Raising a lower bound with T1 and T2 operators, a few at a time: three Ge–H σ bonds of methylgermane with its Ge–H6, Ge–H7 and Ge–H8 bonds stretched to 2.30 Å

Methylgermane (CH₆Ge, SMILES C[GeH3]), with its Ge–H6, Ge–H7 and Ge–H8 bonds stretched from 1.49 to 2.30 Å. We keep 6 electrons in 6 delocalized RHF/def2-SVP orbitals, named by their main parts, and freeze the other 38. Filled in the mean field: 1 = σ(Ge–H6) + σ(Ge–H7) + σ(Ge–H8), 2 = σ(Ge–H6) − σ(Ge–H7) + σ(Ge–H8), 3 = σ(Ge–H6) − σ(Ge–H8). Empty: 4 = σ*(Ge–H6) + σ*(Ge–H7) + σ*(Ge–H8), 5 = σ*(Ge–H6) − σ*(Ge–H8), 6 = σ*(Ge–H6) − σ*(Ge–H7) + σ*(Ge–H8).

Let a_p and b_p remove an up and a down electron from orbital p, and E_pq = a_p†a_q + b_p†b_q. Then H = Σ h_pq E_pq + ½ Σ (pq|rs) (E_pq E_rs − δ_qr E_ps) is defined by these rounded integrals, with h_pq = h_qp and (pq|rs) = (qp|rs) = (rs|pq). Any others are set to zero. That can drop small repulsion integrals, apart from their mean field, which we add to h. With that and the rounding, this H is only a model of the active space. Energies are in millihartree.
h11 = −1825, h22 = −1582, h33 = −1581, h44 = −1489, h55 = −1407, h66 = −1407, h14 = −149, h26 = −77, h35 = −77
(11|11) = 328, (11|22) = 279, (11|33) = 279, (11|44) = 300, (11|55) = 299, (11|66) = 299, (22|22) = 319, (22|33) = 228, (22|44) = 281, (22|55) = 245, (22|66) = 298, (33|33) = 319, (33|44) = 281, (33|55) = 298, (33|66) = 245, (44|44) = 308, (44|55) = 285, (44|66) = 285, (55|55) = 327, (55|66) = 278, (66|66) = 327
(12|12) = 75, (13|13) = 75, (14|14) = 65, (15|15) = 37, (16|16) = 37, (23|23) = 46, (24|24) = 65, (25|25) = 21, (26|26) = 68, (34|34) = 65, (35|35) = 68, (36|36) = 21, (45|45) = 67, (46|46) = 68, (56|56) = 25
(11|14) = 52, (11|26) = 27, (11|35) = 27, (22|12) = −54, (22|16) = 11, (22|24) = 48, (22|26) = −28, (22|35) = 14, (22|46) = −49, (33|12) = 54, (33|16) = −11, (33|24) = −48, (33|26) = 14, (33|35) = −28, (33|46) = 49, (44|14) = 14, (55|12) = 24, (55|14) = 30, (55|16) = −16, (55|24) = −30, (55|26) = 32, (55|35) = 15, (55|46) = 25, (66|12) = −24, (66|14) = 30, (66|16) = 16, (66|24) = 30, (66|26) = 15, (66|35) = 32, (66|46) = −25
(12|24) = −49, (12|26) = 27, (12|35) = −27, (12|46) = 66, (13|23) = 54, (13|25) = −27, (13|34) = −49, (13|36) = −27, (13|45) = 66, (13|56) = 24, (14|26) = 47, (14|35) = 47, (15|23) = −11, (15|25) = 10, (15|34) = 30, (15|36) = 10, (15|56) = −16, (16|24) = 30, (16|26) = −10, (16|35) = 10, (23|25) = −21, (23|34) = −48, (23|36) = −21, (23|45) = 49, (23|56) = 27, (24|26) = −31, (24|35) = 31, (24|46) = −52, (25|34) = 31, (25|36) = 20, (25|45) = −30, (26|35) = 27, (26|46) = 30, (34|36) = 31, (34|45) = −52, (34|56) = −30, (35|46) = −30, (36|45) = −30, (45|56) = 25

E₀ is the lowest energy of this finite-basis H for 6 electrons with total spin 0. ⟨H⟩ is linear in the moments γ_pq = ⟨E_pq⟩ and Γ(pq|rs) = ⟨E_pq E_rs⟩ − δ_qr γ_ps, the spin-free one- and two-electron reduced density matrices (RDMs). As H is real, we can take the state to be real, with γ_pq = γ_qp and Γ(pq|rs) = Γ(rs|pq) = Γ(qp|sr). Minimizing ⟨H⟩ over all values of the moments that meet a chosen set of necessary conditions is a semidefinite program, and gives a lower bound (the variational 2-RDM method, or bootstrap).

Our operators are the excitations E_pq, the triplet excitations M_pq = √6 b_p†a_q, the singlet pairs S_pq = b_q a_p + b_p a_q, the triplet pairs T_pq = √6 a_q a_p, the hole pairs S† and T†, and c_p = √2 a_p and c†. The square roots only clear fractions. Averaging a state over all directions of its spin leaves γ and Γ unchanged, so we always do so, for trial states too. Then γ and Γ determine the averages of our operators' products, through ⟨a_p†a_q⟩ = γ_pq/2, ⟨a_p†b_r†b_s a_q⟩ = [2Γ(pq|rs) + Γ(ps|rq)]/6 and ⟨a_p†a_r†a_s a_q⟩ = [Γ(pq|rs) − Γ(ps|rq)]/6, and the same with a and b exchanged.

The N-representability conditions that we impose are:
- Sum rules, two for the number of electrons and one for the total spin: Σ γ_pp = 6, Σ_r Γ(pq|rr) = 5γ_pq and Σ_r Γ(pr|rq) = −γ_pq.
- The square O†O has ⟨O†O⟩ ≥ 0 for every real combination O of the operators in a chosen basis, so that their moment matrix ⟨A†B⟩ is positive semidefinite. It has a block for each type of operator, and the constant 1 counts as type E. Complete blocks give the P (S, T), Q (S†, T†) and G (E, M) conditions.

For a cubic operator O, the three-body terms cancel in the anticommutator {O†, O} = O†O + OO†, which we take as its square. So ⟨{O†, O}⟩ ≥ 0 is one more condition on the same moments (Erdahl). Cubic operators in the basis get blocks of their own, with entries ⟨{A†, B}⟩. The blocks Ec and Ma hold the products E_pq c_r (spin 1/2) and M_pq a_r (spin 3/2), and if complete they give the T2 condition. Sc and Ta hold S_pq c_r (spin 1/2) and T_pq a_r (spin 3/2), and give T1. Not all are independent, as S_pq c_r + S_qr c_p + S_rp c_q = 0.

This H is small enough to diagonalize, so we do that first. To make a trial state, we take the main kets of the exact lowest state, and optimize and round their amplitudes. This trial state, which we don't normalize, gives an upper bound. In its kets, pq creates the singlet pair a_p†b_q† + a_q†b_p†, and pp creates a_p†b_p†.
ψ = 500|11 22 33⟩ − 78|11 22 44⟩ − 78|11 33 44⟩ − 55|11 22 55⟩ − 54|11 33 66⟩ − 37|22 33 44⟩ − 36|11 22 46⟩ + 36|11 23 45⟩ + 36|11 33 46⟩ + 32|13 22 45⟩ + 31|12 33 46⟩ + 22|11 23 56⟩ − 21|22 33 55⟩ − 21|22 33 66⟩ + 16|11 44 55⟩ + 16|11 44 66⟩ + 13|22 44 55⟩ + 13|33 44 66⟩ − 12|11 22 66⟩ − 12|11 33 55⟩ + 11|12 33 55⟩ − 11|12 33 66⟩ + 11|13 22 56⟩ − 8|13 45 66⟩ − 8|14 22 35⟩ − 8|14 26 33⟩ + 7|11 34 56⟩ − 7|12 46 55⟩ + 6|11 22 35⟩ + 6|11 24 55⟩ − 6|11 24 66⟩ + 6|11 26 33⟩ + 6|11 55 66⟩ − 6|12 44 55⟩ + 6|14 22 33⟩ + 5|12 44 66⟩ − 5|13 44 56⟩ − 5|23 44 56⟩ − 5|44 55 66⟩ + 4|14 22 55⟩ + 4|14 33 66⟩ − 4|22 35 44⟩ + 4|22 44 66⟩ + 4|22 55 66⟩ − 4|26 33 44⟩ + 4|33 44 55⟩ − 3|11 26 44⟩ − 3|11 35 44⟩ − 3|12 36 45⟩ − 3|13 25 46⟩ + 3|22 46 55⟩ − 3|23 45 66⟩ − 3|33 46 55⟩ + 3|33 55 66⟩ + 2|14 26 55⟩ − 2|14 55 66⟩ − 2|15 23 44⟩ + 2|16 22 44⟩ − 2|16 33 44⟩
Its energy is U ≈ −6349.073, and its correlation energy, counted from its first ket, is 91. The orbitals hold 1.94, 1.87, 1.86, 0.17, 0.08 and 0.08 electrons. By the gap we mean U minus the lower bound, and by a gain or loss a rise or fall of the lower bound. We also use E₀ to judge our progress and decide when to stop.

We start with every linear and quadratic operator in the basis. The bound is then −6357.91.

At each step we look for single operators or small groups that would rule out the current minimizer, and shortlist them, mainly by cheap estimates that use ψ. We try each candidate by solving again, and keep the one that raises the bound most per operator. Those that we show or work through are picked afterwards: the winner, and a sample that favours large gains and violations. Choices are made before rounding, and ties or very near ties are broken arbitrarily. Gains, losses and computed bounds follow from the rounded gaps, so a very small gain or loss shows as zero. Moments, matrix entries, weights and other diagnostics are each rounded from unrounded values, so they can disagree in the last digits, or show as zero when small. Numbers are computed in floating point unless they are called proved. Proved bounds are rounded outwards, and the windows between them come from the printed numbers, as do percentages. By the minimizer we mean the optimal moments, taken near their analytic centre if they aren't unique.

Step 1. The gap is 8.84. We try 26 candidates, and show 4.
The off-diagonal moments that lower the minimizer's energy most, relative to ψ, are γ14 = 0.046 (0.017 in ψ; coefficient −298 in ⟨H⟩, counting every term with this moment), Γ(15|15) = −0.20 (−0.08 in ψ; coefficient 37 in ⟨H⟩), Γ(14|26) = −0.22 (−0.17 in ψ; coefficient 94 in ⟨H⟩) and Γ(16|16) = −0.20 (−0.08 in ψ; coefficient 37 in ⟨H⟩).
Gains from some candidates: M22a5, M23a6, M32a6 and M42a3 → 0.11; S16c2 → 0.09; S33c2, S44c2, S56c3 and S66c2 → 0.45; T12a5, T13a4 and T13a6 → 0.13.
A larger group can help where its members can't. So when progress is slow, we may also add many of a block's operators at once, and repeatedly drop those that the certificate needs least. Of the groups along the way that are small enough for one step (never over 14) and keep over 15% of the gain that the pruning starts with, we take the one that gains most per operator. Blocks that are hardly violated or lack fewer than four operators are left out. A dash means that the operators added gain too little to be worth pruning, or that pruning left no such group. In blocks Ec, Ma and Sc the pruning starts from only 64 of the missing operators.
block | lowest eigenvalue if complete | missing operators | gain from all | group left by pruning | its gain | per operator
Ec | −0.14 | 216 | 8.32 | E11c6, E16c1, E22c6, E26c2, E33c6, E36c3 | 0.20 | 0.033
Ma | −0.12 | 90 | 6.69 | M21a5, M23a6, M31a6, M32a4, M32a6, M33a5, M34a6, M41a5, M42a3, M52a6, M53a5, M62a5, M63a4, M63a6 | 1.53 | 0.11
Sc | −0.16 | 90 | 7.08 | S22c3, S33c2, S44c3, S45c2, S45c3, S46c2, S46c3, S55c1, S55c3, S56c1, S66c1, S66c2 | 1.20 | 0.10
Ta | −0.048 | 20 | 1.59 | T12a4, T12a6, T15a6, T23a6, T24a5, T24a6, T25a6, T34a6, T35a6 | 1.03 | 0.11
We keep T12a4, T12a6, T15a6, T23a6, T24a5, T24a6, T25a6, T34a6 and T35a6.

The dual solution is a certificate: it writes ⟨H⟩ as the bound plus nonnegative terms, such as weighted squares. A term's slack is its value in ψ, so the slacks add up to the gap and show where the bound, or ψ, falls short. In a tight certificate, an operator's square can therefore have a large weight only if the operator nearly annihilates ψ. A certificate's split into squares isn't unique, so squares that we quote in different places can come from different splits.

Step 2. The gap is 7.81. We try 37 candidates, and show 5.
Terms with most slack, taking at most one from each block: the square of E36 + 0.64 E34 − 0.63 E65 − 0.59 E13 + … with weight 17 has 0.8; the square of S55 + 0.84 S66 + 0.56 S35 + 0.54 S44 + … with weight 13 has 0.6; the square of M55 − 0.76 M26 + 0.76 M66 − 0.51 M14 + … with weight 11 has 0.5.
Gains from some candidates: M11a4 and M54a5 → 0.16; M11a4, M54a5 and M64a6 → 0.67; S11c6, S14c2 and S15c3 → 0.33; T14a6 → 0.15; T23a5 → 0.23.
We again add many operators at once and prune them. In blocks Ec, Ma and Sc the pruning starts from only 64 of the missing operators.
block | lowest eigenvalue if complete | missing operators | gain from all | group left by pruning | its gain | per operator
Ec | −0.11 | 216 | 7.29 | E11c5, E15c1, E22c5, E25c2, E33c5, E35c3, E65c2 | 0.24 | 0.034
Ma | −0.10 | 90 | 5.66 | M15a6, M24a5, M34a6, M41a5, M42a5, M43a6, M52a4, M52a6, M53a5, M61a5, M62a5, M63a4, M63a6 | 1.47 | 0.11
Sc | −0.12 | 90 | 6.05 | S14c3, S15c2, S16c3, S22c3, S25c6, S44c3, S45c2, S46c3, S55c3, S56c1 | 0.84 | 0.084
Ta | −0.034 | 11 | 0.56 | – | – | –
We keep M11a4, M54a5 and M64a6.

If a square averages to −v at the minimizer, forcing it up to zero should raise the bound by about kv²/2, where k is its stiffness. A new operator often gains more than that, since it allows other squares too. One extra solve gives the stiffness of every square: 1/k = gᵀ(∇²Φ)⁻¹g, where g is the gradient of that average with respect to the independent moments, and Φ = −μ Σ log det is the interior-point solver's barrier, summed over the blocks and scalar inequalities, at the central path's point with μ = gap/200.

Step 3. The gap is 7.14. We try 33 candidates, and show 10.
The minimizer has γ55 = 0.093 (0.080 in ψ) and γ66 = 0.091 (0.078 in ψ). For A = T15a6, B = T24a5, C = T34a6 and D = T12a3,
⟨{A†, A}⟩ = 6 − 3γ11 − 3γ55 − 3γ66 + Γ(11|55) + Γ(11|66) − Γ(15|51) − Γ(16|61) + Γ(55|66) − Γ(56|65) = 0.0897
⟨{A†, B}⟩ = −Γ(12|64) + Γ(14|62) = 0.0942, ⟨{B†, B}⟩ = 6 − 3γ22 − 3γ44 − 3γ55 + Γ(22|44) + Γ(22|55) − Γ(24|42) − Γ(25|52) + Γ(44|55) − Γ(45|54) = 0.1261
⟨{A†, C}⟩ = Γ(13|54) − Γ(14|53) = −0.0947, ⟨{B†, C}⟩ = Γ(23|56) − Γ(26|53) = −0.0756, ⟨{C†, C}⟩ = 6 − 3γ33 − 3γ44 − 3γ66 + Γ(33|44) + Γ(33|66) − Γ(34|43) − Γ(36|63) + Γ(44|66) − Γ(46|64) = 0.1249
⟨{A†, D}⟩ = Γ(25|36) − Γ(26|35) = −0.048, ⟨{B†, D}⟩ = −Γ(14|35) + Γ(15|34) = 0.110, ⟨{C†, D}⟩ = Γ(14|26) − Γ(16|24) = −0.099, ⟨{D†, D}⟩ = 6 − 3γ11 − 3γ22 − 3γ33 + Γ(11|22) + Γ(11|33) − Γ(12|21) − Γ(13|31) + Γ(22|33) − Γ(23|32) = 5.19
So O = A − 0.5B + 0.5C + 0.03D has ⟨{O†, O}⟩ = −0.0031, against 0.0039 in ψ.
Adding T12a3 would give the enlarged matrix the lowest eigenvalue −0.0030, whose eigenvector's square has stiffness 6700, which suggests a gain of 0.03. It gains 0.06.
Other candidates:
add | lowest eigenvector of the enlarged matrix | eigenvalue −v | eigenvector's square in ψ | k | kv²/2 | gain
M12a6 | 0.6 M11a4 + 0.6 M54a5 + 0.5 M64a6 + 0.1 M12a6 | −0.0024 | 0.020 | 3600 | 0.01 | 0.03
M13a5 | 0.6 M11a4 + 0.6 M64a6 + 0.5 M54a5 + 0.1 M13a5 | −0.0018 | 0.018 | 4700 | 0.01 | 0.02
M41a4 | 0.6 M11a4 + 0.6 M64a6 + 0.5 M54a5 + 0.3 M41a4 | −0.011 | 0.028 | 1100 | 0.07 | 0.13
M63a5 | 0.7 M64a6 + 0.6 M54a5 + 0.5 M11a4 − 0.2 M63a5 | −0.0016 | 0.014 | 4900 | 0.01 | 0.03
S22c6, S33c6, S44c6 | 0.9 S22c6 + 0.3 S33c6 + 0.2 S44c6 | −0.016 | 0.10 | 62 | 0.01 | 0.01
T13a6 | 0.8 T15a6 − 0.4 T24a5 + 0.3 T34a6 − 0.2 T13a6 + … | −0.0055 | 0.0046 | 1600 | 0.02 | 0.06
T14a6 | 0.7 T12a6 + 0.5 T14a6 − 0.4 T12a4 + 0.2 T35a6 + … | −0.012 | 0.0053 | 580 | 0.04 | 0.11
T23a5 | 0.7 T24a6 − 0.6 T23a5 + 0.3 T35a6 + 0.2 T12a4 + … | −0.020 | 0.0046 | 680 | 0.14 | 0.20
T45a6 | 0.8 T15a6 + 0.4 T34a6 − 0.3 T24a5 + 0.021 T45a6 + … | −0.0023 | 0.0055 | 7100 | 0.02 | 0.04
We keep T23a5. Since T23a5 takes an electron from the nearly empty orbital 5, and its adjoint puts an electron into the nearly full orbital 2, both nearly annihilate ψ, and its square averages to only 0.044 there. The new certificate has T23a5 in the square of T24a6 + 0.39 T35a6 − 0.29 T23a5 + 0.21 T12a6 + …, with weight 22, and its cross terms with T23a5 supply −13 of the coefficient −60 of Γ(34|56) in ⟨H⟩.

Step 4. The gap is 6.94. We try 43 candidates, and show 10.
(a) The minimizer has Γ(55|66) = 0.06 (0.02 in ψ) and Γ(11|14) = 0.040 (0.015 in ψ; coefficient 104 in ⟨H⟩). For A = M11a4, B = M54a5, C = M64a6 and D = M41a4,
⟨{A†, A}⟩ = 3γ11 − 3Γ(11|11) − Γ(11|44) − 2Γ(14|41) = 0.042
⟨{A†, B}⟩ = Γ(11|55) + 2Γ(15|51) = −0.019, ⟨{B†, B}⟩ = 3γ55 − Γ(44|55) − 2Γ(45|54) − 3Γ(55|55) = 0.038
⟨{A†, C}⟩ = Γ(11|66) + 2Γ(16|61) = −0.015, ⟨{B†, C}⟩ = −Γ(55|66) − 2Γ(56|65) = −0.023, ⟨{C†, C}⟩ = 3γ66 − Γ(44|66) − 2Γ(46|64) − 3Γ(66|66) = 0.035
⟨{A†, D}⟩ = 3γ14 − 3Γ(11|14) − 3Γ(14|44) = −0.040, ⟨{B†, D}⟩ = Γ(14|55) + 2Γ(15|54) = −0.011, ⟨{C†, D}⟩ = Γ(14|66) + 2Γ(16|64) = −0.010, ⟨{D†, D}⟩ = 3γ44 − Γ(11|44) − 2Γ(14|41) − 3Γ(44|44) = 0.125
So O = A + B + C + 0.5D has ⟨{O†, O}⟩ = −0.029, against 0.088 in ψ.
Adding M41a4 would give eigenvalue −0.0086 and stiffness 1300, so we expect 0.05. It gains 0.11.
(b) The minimizer has γ66 = 0.092 (0.078 in ψ) and γ55 = 0.092 (0.080 in ψ). For A = T12a6, B = T13a5 and C = T23a5,
⟨{A†, A}⟩ = 6 − 3γ11 − 3γ22 − 3γ66 + Γ(11|22) + Γ(11|66) − Γ(12|21) − Γ(16|61) + Γ(22|66) − Γ(26|62) = 0.0253
⟨{A†, B}⟩ = Γ(23|65) − Γ(25|63) = −0.0250, ⟨{B†, B}⟩ = 6 − 3γ11 − 3γ33 − 3γ55 + Γ(11|33) + Γ(11|55) − Γ(13|31) − Γ(15|51) + Γ(33|55) − Γ(35|53) = 0.0245
⟨{A†, C}⟩ = −Γ(13|65) + Γ(15|63) = 0.0303, ⟨{B†, C}⟩ = −3γ12 + Γ(12|33) + Γ(12|55) − Γ(13|32) − Γ(15|52) = −0.0225, ⟨{C†, C}⟩ = 6 − 3γ22 − 3γ33 − 3γ55 + Γ(22|33) + Γ(22|55) − Γ(23|32) − Γ(25|52) + Γ(33|55) − Γ(35|53) = 0.048
So O = A + 0.7B − 0.3C has ⟨{O†, O}⟩ = −0.0021, against 0.0043 in ψ.
Adding T13a5 would give eigenvalue −0.0027 and stiffness 1400, so we expect 0.01. It gains 0.02.
Gains from other candidates: M13a5 → 0.03; M31a5 → 0.04; S22c5, S33c5 and S44c5 → 0.01; T12a3 → 0.06; T13a4 → 0.02; T14a6 → 0.10; T23a4 → 0.10; T34a5 → 0.10.
We keep M41a4.

Step 5. The gap is 6.83. We try 48 candidates, and show 11.
Slack in each block or other part of the certificate, leaving out any that rounds to zero: E 1.5, M 1.2, S 1.9, S† 1.1, T† 0.1, Ma 0.4, Ta 0.6.
(a) The minimizer has γ66 = 0.091 (0.078 in ψ) and Γ(22|66) = 0.038 (0.058 in ψ). For A = T12a6, B = T12a4 and C = T14a6,
⟨{A†, A}⟩ = 6 − 3γ11 − 3γ22 − 3γ66 + Γ(11|22) + Γ(11|66) − Γ(12|21) − Γ(16|61) + Γ(22|66) − Γ(26|62) = 0.025
⟨{A†, B}⟩ = −3γ46 + Γ(11|46) − Γ(14|61) + Γ(22|46) − Γ(24|62) = 0.061, ⟨{B†, B}⟩ = 6 − 3γ11 − 3γ22 − 3γ44 + Γ(11|22) + Γ(11|44) − Γ(12|21) − Γ(14|41) + Γ(22|44) − Γ(24|42) = 0.163
⟨{A†, C}⟩ = −3γ24 + Γ(11|24) − Γ(12|41) + Γ(24|66) − Γ(26|64) = −0.014, ⟨{B†, C}⟩ = 3γ26 − Γ(11|26) + Γ(12|61) + Γ(24|46) − Γ(26|44) = 0.026, ⟨{C†, C}⟩ = 6 − 3γ11 − 3γ44 − 3γ66 + Γ(11|44) + Γ(11|66) − Γ(14|41) − Γ(16|61) + Γ(44|66) − Γ(46|64) = 0.049
So O = A − 0.4B + 0.4C has ⟨{O†, O}⟩ = −0.0094, against 0.0089 in ψ.
Adding T14a6 would give eigenvalue −0.0092 and stiffness 770, so we expect 0.03. It gains 0.07.
(b) The minimizer has γ66 = 0.091 (0.078 in ψ) and γ55 = 0.091 (0.080 in ψ). For A = T15a6, B = T24a5, C = T34a6 and D = T23a4,
⟨{A†, A}⟩ = 6 − 3γ11 − 3γ55 − 3γ66 + Γ(11|55) + Γ(11|66) − Γ(15|51) − Γ(16|61) + Γ(55|66) − Γ(56|65) = 0.089
⟨{A†, B}⟩ = −Γ(12|64) + Γ(14|62) = 0.096, ⟨{B†, B}⟩ = 6 − 3γ22 − 3γ44 − 3γ55 + Γ(22|44) + Γ(22|55) − Γ(24|42) − Γ(25|52) + Γ(44|55) − Γ(45|54) = 0.126
⟨{A†, C}⟩ = Γ(13|54) − Γ(14|53) = −0.093, ⟨{B†, C}⟩ = Γ(23|56) − Γ(26|53) = −0.078, ⟨{C†, C}⟩ = 6 − 3γ33 − 3γ44 − 3γ66 + Γ(33|44) + Γ(33|66) − Γ(34|43) − Γ(36|63) + Γ(44|66) − Γ(46|64) = 0.124
⟨{A†, D}⟩ = 0, ⟨{B†, D}⟩ = 3γ35 − Γ(22|35) + Γ(23|52) + Γ(34|45) − Γ(35|44) = 0.035, ⟨{C†, D}⟩ = −3γ26 − Γ(23|36) − Γ(24|46) + Γ(26|33) + Γ(26|44) = −0.038, ⟨{D†, D}⟩ = 6 − 3γ22 − 3γ33 − 3γ44 + Γ(22|33) + Γ(22|44) − Γ(23|32) − Γ(24|42) + Γ(33|44) − Γ(34|43) = 0.089
So O = A − 0.5B + 0.5C + 0.4D has ⟨{O†, O}⟩ = −0.013, against 0.012 in ψ.
Adding T23a4 would give eigenvalue −0.0091 and stiffness 1500, so we expect 0.06. It gains 0.13.
Gains from other candidates: M21a2 → 0.01; M24a6 and M62a6 → 0.02; M61a2 → 0.08; S22c5, S33c5 and S44c5 → 0.01; S22c6, S33c6 and S44c6 → 0.00; T12a3 → 0.08; T12a5 → 0.09; T13a4 → 0.03; T14a5 → 0.03.
We keep T23a4. The new certificate has T23a4 in the square of T15a6 + 0.59 T34a6 − 0.39 T24a5 + 0.22 T23a4 + …, with weight 16.

Step 6. The gap is 6.70. We try 42 candidates, and show 5.
Gains from some candidates: M61a2 → 0.09; S22c5, S33c5 and S44c5 → 0.01; T12a3 → 0.05; T13a6 → 0.01; T34a5 → 0.05.
We again add many operators at once and prune them. In blocks Ec, Ma and Sc the pruning starts from only 64 of the missing operators.
block | lowest eigenvalue if complete | missing operators | gain from all | group left by pruning | its gain | per operator
Ec | −0.10 | 216 | 6.18 | E11c1, E21c2, E22c1, E26c6, E31c3, E32c3, E33c1, E33c2, E33c4, E34c3, E35c6, E36c5, E45c3, E46c2 | 0.10 | 0.007
Ma | −0.085 | 86 | 4.55 | M14a6, M24a6, M34a5, M42a4, M42a6, M43a5, M52a5, M53a4, M53a6, M61a4, M61a6, M62a4, M62a6, M63a5 | 1.72 | 0.12
Sc | −0.12 | 90 | 4.95 | S12c6, S13c5, S22c4, S22c6, S23c5, S33c4, S33c6, S44c6, S46c1, S46c2, S55c4, S55c6, S56c3, S66c1 | 0.83 | 0.059
Ta | −0.0080 | 9 | 0.17 | – | – | –
We keep M14a6, M24a6, M34a5, M42a4, M42a6, M43a5, M52a5, M53a4, M53a6, M61a4, M61a6, M62a4, M62a6 and M63a5.

Step 7. The gap is 4.98. We try 26 candidates, and show 8.
Slack by part: E 1.3, M 0.8, S 0.7, S† 0.8, Ma 1.1, Ta 0.3.
Terms with most slack: the square of M54a5 + 0.73 M61a6 + 0.6 M41a4 − 0.59 M53a4 + … with weight 8.3 has 0.39; the square of E46 − 0.98 E24 + 0.87 E12 − 0.52 E22 + … with weight 48 has 0.34.
add | eigenvector | −v | in ψ | k | kv²/2 | gain
M21a6 | 0.6 M42a6 + 0.4 M11a4 − 0.4 M62a6 − 0.3 M21a6 + … | −0.010 | 0.019 | 2000 | 0.10 | 0.19
M22a4 | 0.6 M62a6 + 0.4 M43a5 − 0.3 M62a4 − 0.1 M22a4 + … | −0.0019 | 0.0094 | 6400 | 0.01 | 0.04
M35a6 | 0.8 M42a6 − 0.3 M61a6 + 0.3 M62a6 − 0.09 M35a6 + … | −0.014 | 0.013 | 730 | 0.07 | 0.13
M44a6 | 0.7 M63a5 + 0.4 M62a6 + 0.3 M62a4 + 0.2 M44a6 + … | −0.0025 | 0.0092 | 2000 | 0.01 | 0.02
M51a5 | 0.4 M41a4 + 0.4 M51a5 + 0.3 M64a6 + 0.3 M62a6 + … | −0.0089 | 0.011 | 2300 | 0.09 | 0.15
T14a5 | 0.6 T14a5 − 0.5 T25a6 − 0.4 T34a6 + 0.3 T23a6 + … | −0.013 | 0.0073 | 990 | 0.08 | 0.14
T14a6 | 0.7 T24a6 + 0.5 T35a6 + 0.5 T14a6 + 0.2 T12a6 + … | −0.0073 | 0.0070 | 1000 | 0.03 | 0.06
T34a5 | 0.6 T34a5 − 0.5 T24a6 − 0.5 T35a6 + 0.2 T23a5 + … | −0.0063 | 0.0065 | 1800 | 0.04 | 0.06
We keep M21a6.

Step 8. The gap is 4.79. We try 29 candidates, and show 6.
add | eigenvector | −v | in ψ | k | kv²/2 | gain
M23a5 | 0.6 M43a5 + 0.4 M53a6 − 0.3 M61a6 + 0.2 M23a5 + … | −0.0047 | 0.013 | 2600 | 0.03 | 0.07
M32a5 | 0.5 M63a5 + 0.4 M62a4 − 0.4 M62a6 + 0.06 M32a5 + … | −0.0012 | 0.012 | 5800 | <0.01 | 0.02
M35a6 | 0.8 M42a6 + 0.3 M62a6 − 0.3 M61a6 − 0.09 M35a6 + … | −0.015 | 0.013 | 730 | 0.08 | 0.12
M51a5 | 0.5 M41a4 + 0.5 M51a5 + 0.3 M64a6 + 0.3 M11a4 + … | −0.0080 | 0.010 | 2100 | 0.07 | 0.12
M55a6 | 0.7 M63a5 + 0.3 M62a6 − 0.3 M55a6 + 0.2 M61a4 + … | −0.0035 | 0.0088 | 2200 | 0.01 | 0.04
T14a5 | 0.6 T14a5 − 0.5 T25a6 − 0.4 T34a6 + 0.3 T23a6 + … | −0.014 | 0.0079 | 970 | 0.10 | 0.15
We keep T14a5. Since T14a5 takes an electron from the nearly empty orbital 5, and its adjoint puts an electron into the nearly full orbital 1, both nearly annihilate ψ, and its square averages to only 0.043 there. The new certificate has T14a5 in the square of T25a6 − 0.83 T14a5 + 0.75 T34a6 + 0.71 T24a5 + …, with weight 6.2, and its cross terms with T14a5 supply 7.8 of the coefficient 20 of Γ(16|53) in ⟨H⟩.

Step 9. The gap is 4.64. We try 24 candidates, and show 8.
add | eigenvector | −v | in ψ | k | kv²/2 | gain
M12a4 | 0.4 M61a6 − 0.4 M62a6 + 0.4 M42a4 + 0.07 M12a4 + … | −0.00090 | 0.012 | 11000 | <0.01 | 0.02
M21a4 | 0.5 M11a4 + 0.5 M54a5 + 0.4 M42a6 − 0.08 M21a4 + … | −0.0012 | 0.013 | 7400 | 0.01 | 0.02
M33a4 | 0.5 M42a6 + 0.5 M62a6 + 0.4 M43a5 + 0.1 M33a4 + … | −0.0012 | 0.0091 | 3300 | <0.01 | 0.01
M33a6 | 0.5 M63a5 + 0.4 M42a6 − 0.3 M64a6 + 0.2 M33a6 + … | −0.0032 | 0.013 | 4600 | 0.02 | 0.07
M35a6 | 0.7 M42a6 + 0.4 M62a6 − 0.3 M61a6 − 0.09 M35a6 + … | −0.014 | 0.013 | 650 | 0.06 | 0.13
M41a6 | 0.6 M41a6 − 0.6 M42a6 + 0.3 M64a6 + 0.2 M63a5 + … | −0.014 | 0.013 | 490 | 0.05 | 0.08
M44a6 | 0.7 M63a5 + 0.3 M62a6 + 0.3 M44a6 − 0.3 M64a6 + … | −0.0035 | 0.010 | 1600 | 0.01 | 0.03
T13a5 | 0.6 T13a5 + 0.5 T12a4 − 0.4 T23a5 − 0.3 T12a6 + … | −0.010 | 0.0073 | 1100 | 0.06 | 0.07
We keep M35a6.

Step 10. The gap is 4.51. We try 31 candidates, and show 6.
add | eigenvector | −v | in ψ | k | kv²/2 | gain
M31a3 | 0.6 M62a6 − 0.4 M61a6 − 0.3 M42a4 − 0.2 M31a3 + … | −0.0015 | 0.011 | 2400 | <0.01 | 0.01
M32a5 | 0.5 M62a6 − 0.4 M43a5 + 0.4 M42a6 − 0.09 M32a5 + … | −0.0024 | 0.011 | 1300 | <0.01 | 0.01
M41a6 | 0.5 M41a6 − 0.5 M42a6 + 0.4 M63a5 + 0.3 M43a5 + … | −0.0087 | 0.011 | 850 | 0.03 | 0.05
M51a5 | 0.5 M51a5 + 0.5 M41a4 − 0.3 M42a4 − 0.3 M43a5 + … | −0.011 | 0.010 | 1600 | 0.10 | 0.14
M55a6 | 0.5 M63a5 + 0.4 M62a6 − 0.3 M55a6 − 0.3 M61a6 + … | −0.0068 | 0.0092 | 1900 | 0.04 | 0.09
T13a5 | 0.6 T13a5 + 0.5 T12a4 − 0.4 T12a6 − 0.3 T23a5 + … | −0.0061 | 0.0071 | 1400 | 0.03 | 0.04
We keep M51a5.

Step 11. The gap is 4.37. We try 34 candidates, and show 9.
add | eigenvector | −v | in ψ | k | kv²/2 | gain
M12a6, M31a5, M41a2 | 0.6 M43a5 + 0.5 M11a4 − 0.3 M31a5 + 0.3 M64a6 + … | −0.012 | 0.017 | 1600 | 0.12 | 0.21
M13a5 | 0.5 M11a4 + 0.4 M63a5 + 0.3 M51a5 + 0.2 M13a5 + … | −0.0055 | 0.012 | 4300 | 0.07 | 0.11
M32a5 | 0.6 M43a5 − 0.5 M62a6 + 0.3 M63a5 + 0.08 M32a5 + … | −0.0018 | 0.0091 | 2800 | <0.01 | 0.01
M41a2 | 0.4 M64a6 + 0.4 M53a6 + 0.4 M51a5 − 0.017 M41a2 + … | −0.0011 | 0.011 | 6100 | <0.01 | 0.02
M41a6 | 0.6 M41a6 + 0.4 M64a6 − 0.4 M42a6 + 0.3 M61a4 + … | −0.0092 | 0.011 | 570 | 0.02 | 0.04
M44a6 | 0.5 M62a6 + 0.4 M44a6 + 0.3 M63a5 − 0.3 M43a5 + … | −0.010 | 0.0088 | 1300 | 0.07 | 0.11
M55a6 | 0.4 M55a6 − 0.4 M63a5 − 0.4 M62a6 + 0.3 M64a6 + … | −0.0089 | 0.010 | 1400 | 0.06 | 0.12
T12a3 | 0.8 T15a6 − 0.4 T24a5 + 0.3 T34a6 + 0.015 T12a3 + … | −0.0011 | 0.0027 | 13000 | 0.01 | 0.01
T12a3, T45a6 | 0.8 T15a6 − 0.4 T24a5 + 0.3 T34a6 + 0.09 T23a4 + … | −0.0028 | 0.0044 | 8800 | 0.03 | 0.05
We keep M55a6.

Step 12. The gap is 4.25. We try 37 candidates, and show 10.
add | eigenvector | −v | in ψ | k | kv²/2 | gain
M12a6, M13a5, M31a5 | 0.7 M11a4 + 0.3 M43a5 + 0.3 M63a5 + 0.3 M64a6 + … | −0.010 | 0.010 | 2000 | 0.10 | 0.23
M21a2 | 0.4 M42a4 − 0.4 M51a5 − 0.4 M62a6 − 0.1 M21a2 + … | −0.00092 | 0.010 | 8200 | <0.01 | 0.02
M23a5 | 0.5 M53a6 + 0.4 M53a4 + 0.4 M52a5 + 0.2 M23a5 + … | −0.0037 | 0.013 | 2900 | 0.02 | 0.06
M31a5 | 0.6 M43a5 + 0.5 M63a5 + 0.4 M64a6 − 0.2 M31a5 + … | −0.0062 | 0.012 | 2500 | 0.05 | 0.11
M41a6 | 0.6 M41a6 − 0.4 M42a6 + 0.4 M63a5 + 0.3 M43a5 + … | −0.0065 | 0.010 | 890 | 0.02 | 0.03
M44a6 | 0.5 M44a6 + 0.4 M42a6 + 0.4 M62a6 + 0.3 M63a5 + … | −0.0065 | 0.0081 | 850 | 0.02 | 0.04
T12a3, T12a5, T13a4 | 0.6 T15a6 − 0.4 T24a5 − 0.4 T23a4 + 0.4 T12a5 + … | −0.0040 | 0.0051 | 940 | 0.01 | 0.05
T12a3, T45a6 | 0.9 T15a6 − 0.4 T24a5 + 0.3 T34a6 − 0.06 T14a5 + … | −0.0028 | 0.0044 | 8800 | 0.03 | 0.05
T13a4 | 0.5 T25a6 + 0.5 T24a5 − 0.5 T14a5 + 0.1 T13a4 + … | −0.00092 | 0.0089 | 3900 | <0.01 | 0.01
T13a5 | 0.7 T13a5 + 0.4 T12a4 + 0.4 T24a6 + 0.3 T35a6 + … | −0.0013 | 0.0062 | 2000 | <0.01 | 0.01
We keep M31a5.

In tables, O combines the new operators, and perhaps some already in the basis, so that its square has a negative average at the minimizer.

Steps 13 to 15, showing only what we keep:
step | gap | add | O | ⟨{O†, O}⟩ | in ψ | gain
13 | 4.14 | M12a6, M13a5 | (no short one found with round coefficients and a sizeable violation) | – | – | 0.12
14 | 4.02 | M11a2, M11a6, M12a4, M33a4, M41a2 | (no short one found with round coefficients and a sizeable violation) | – | – | 0.41
15 | 3.61 | M23a5 | (no short one found with round coefficients and a sizeable violation) | – | – | 0.10

At steps 7 and 15 we also tried adding many operators at once and pruning them, but got no better small group. With 43 operators added, the bound is −6352.58 and the gap is 3.51. We stop here to keep the program small.

To judge what completing one block would gain, we can add up kv²/2 over the negative eigenvectors that it would have at the last minimizer:
block | lowest eigenvalue | Σ kv²/2 | gain
Ec | −0.026 | 5.3 | 2.99
Ma | −0.029 | 1.3 | 1.36
Sc | −0.043 | 1.8 | 1.83
Ta | −0.0039 | 0.03 | 0.05
Completing every cubic block would leave a gap of 0.518.

To see which of the first 14 choices still matter, we take each out of the final basis in turn:
operators | gain when added | loss if removed now
T12a4, T12a6, T15a6, T23a6, T24a5, T24a6, T25a6, T34a6, T35a6 | 1.03 | 0.23
M11a4, M54a5, M64a6 | 0.67 | 0.87
T23a5 | 0.20 | 0.04
M41a4 | 0.11 | 0.30
T23a4 | 0.13 | 0.02
M14a6, M24a6, M34a5, M42a4, M42a6, M43a5, M52a5, M53a4, M53a6, M61a4, M61a6, M62a4, M62a6, M63a5 | 1.72 | 2.58
M21a6 | 0.19 | 0.39
T14a5 | 0.15 | 0.05
M35a6 | 0.13 | 0.20
M51a5 | 0.14 | 0.23
M55a6 | 0.12 | 0.04
M31a5 | 0.11 | 0.32
M12a6, M13a5 | 0.12 | 0.44
M11a2, M11a6, M12a4, M33a4, M41a2 | 0.41 | 0.47

The sum-of-squares certificate for the conditions that we chose, rounded to rational numbers and verified in exact arithmetic, proves E₀ ≥ −6352.58. These are some of its main squares:
weight | operator | slack
14 | M64a6 + 0.64 M43a5 + 0.47 M11a4 + 0.44 M54a5 + … | 0.28
12 | M42a6 + 0.59 M52a5 − 0.55 M41a4 − 0.41 M61a6 + … | 0.27
8.6 | M11a4 + 0.74 M41a4 − 0.65 M43a5 + 0.64 M51a5 + … | 0.22
6.9 | M62a6 + 0.64 M63a5 + 0.61 M51a5 − 0.54 M42a4 + … | 0.17
4.1 | T25a6 − 0.77 T14a5 + 0.75 T24a5 + 0.75 T34a6 + … | 0.07
3.1 | M61a6 − 0.86 M53a6 − 0.83 M53a4 + 0.75 M42a4 + … | 0.12

With the trial state, we have proved −6352.58 ≤ E₀ ≤ −6349.07, a window of 3.51, or 3.9% of ψ's correlation energy. Our earlier diagonalization gave E₀ ≈ −6349.28, so the lower bound is off by 3.30 and the upper by 0.21.